An electron and a repulsive charge in a hard sphere with an electric field

In atomic units and without spin, H = ½p² + 1/r + 20z in the continuum ball r < 1, with ψ = 0 at its wall. Enclose E, the lowest level with L_z = 2. Levels are counted within that sector.

Bounds are rounded outwards (lower ones and floors down, upper ones up). Gaps come from the printed numbers.

Split off U = 20z, which is at least −20 in the ball. The rest separates, and local energies bound its first levels:
level | orbital | at least | with U = −20
1 | 3d | 18.23 | −1.77
2 | 4f | 25.92 | 5.92
3 | 5g | 34.91 | 14.91
4 | 4d | 43.38 | 23.38
5 | 6h | 45.15 | 25.15
6 | 5f | 56.11 | 36.11

Try f = r²(1 − r)Y(2, 2), where Y(ℓ, m) are normalized spherical harmonics with Condon–Shortley signs.
  zY(2, 2) = r[(√7/7)Y(3, 2)], and ⟨r⟩ = 7/10.
With ⟨½p²⟩ = 18 and ⟨1/r⟩ = 3/2, E ≤ 18 + 1.5 ≤ 19.50, and the variance is 155.2. Temple's bound E ≥ ⟨H⟩ − variance/(ρ − ⟨H⟩) needs a floor ρ under level 2 but above ⟨H⟩, and 5.92 is too low.

To raise it, replace U by sU − 20(1 − s), so that every level rises with s. A floor ρ for one level then stays valid at larger s. There, each negative root of (H − ρ)v = μ(H − ρ)²v in a basis gives a floor ρ + 1/μ for one of the levels below (Lehmann). With 105 polynomials, and each s chosen beforehand from their Ritz values:
s | floor used | new floors, from level 1 | seconds, given the matrices
0.5 | 36.11 for level 6 | 7.43, 15.66, 24.82, 33.06, 35.12 | 0.004
0.55 | 35.12 for level 5 | 8.27, 16.60, 25.79, 33.99 | 0.004
0.95 | 33.99 for level 4 | 14.52, 23.88, 33.52 | 0.003
1 | 33.52 for level 3 | 15.25, 24.76 | 0.003
With ρ = 24.76 as the floor for level 2, the single function f gives about 19.500 − 155.2/5.26, so E ≥ −11. Three orthogonal functions, each normalized, do better:
function | row of H | row of H² | coefficient
r²(1 − r)Y(2, 2) | 19.500, 6.152, 5.394 | 535.49, 808.24, 274.40 | 15
r²(1 − r)(r − 7/10)Y(2, 2) | 6.152, 50.024, 1.952 | 808.24, 4172.05, 244.46 | −3
r³(1 − r)Y(3, 2) | 5.394, 1.952, 28.875 | 274.40, 244.46, 1281.03 | −1
That mixture has ⟨H⟩ ≈ 4162.803/235 ≈ 17.714, ⟨H²⟩ ≈ 79807.89/235 ≈ 339.61 and variance 25.8, so 14.0 ≤ E ≤ 17.8.

Lehmann's lower bound is Temple's for the best mixture. Here it and Ritz's upper bound use polynomials in r, x, y and z that vanish at the wall, and Δ ≈ 9.51 is the distance to level 2.
degree | functions | Lehmann from 24.76 | Ritz | gap/Δ | seconds, given the matrices
3 | 1 | −11 | 20 | 3.3 | 0.002
4 | 3 | 14.1 | 16.4 | 0.24 | 0.003
5 | 6 | 15.10 | 15.43 | 0.035 | 0.003
6 | 10 | 15.223 | 15.269 | 0.0048 | 0.003
7 | 15 | 15.2488 | 15.2522 | 3.6e-4 | 0.003
9 | 28 | 15.250783 | 15.250835 | 5.5e-6 | 0.003
11 | 45 | 15.25083102 | 15.25083121 | 2.0e-8 | 0.004
The first floor, 5.92, is below E itself.

The best function has ⟨z⟩ ≈ −0.275 (f has 0), and its largest weights are 0.7175 on Y(2, 2), 0.2516 on Y(3, 2), 0.0292 on Y(4, 2), 0.0016 on Y(5, 2) and 5.0e-5 on Y(6, 2) (uncertified).

Scaling the applied field:
factor | steps in s | level 2's floor before | after | lower | upper
0.1 | 1 | 23.92 | 25.91 | 18.2021 | 18.2022
0.3 | 1 | 19.92 | 25.83 | 17.9422 | 17.9423
0.7 | 2 | 11.92 | 25.38 | 16.7062 | 16.7063
1 | 4 | 5.92 | 24.76 | 15.2508 | 15.2509
1.3 | 4 | −0.08 | 23.87 | 13.4375 | 13.4376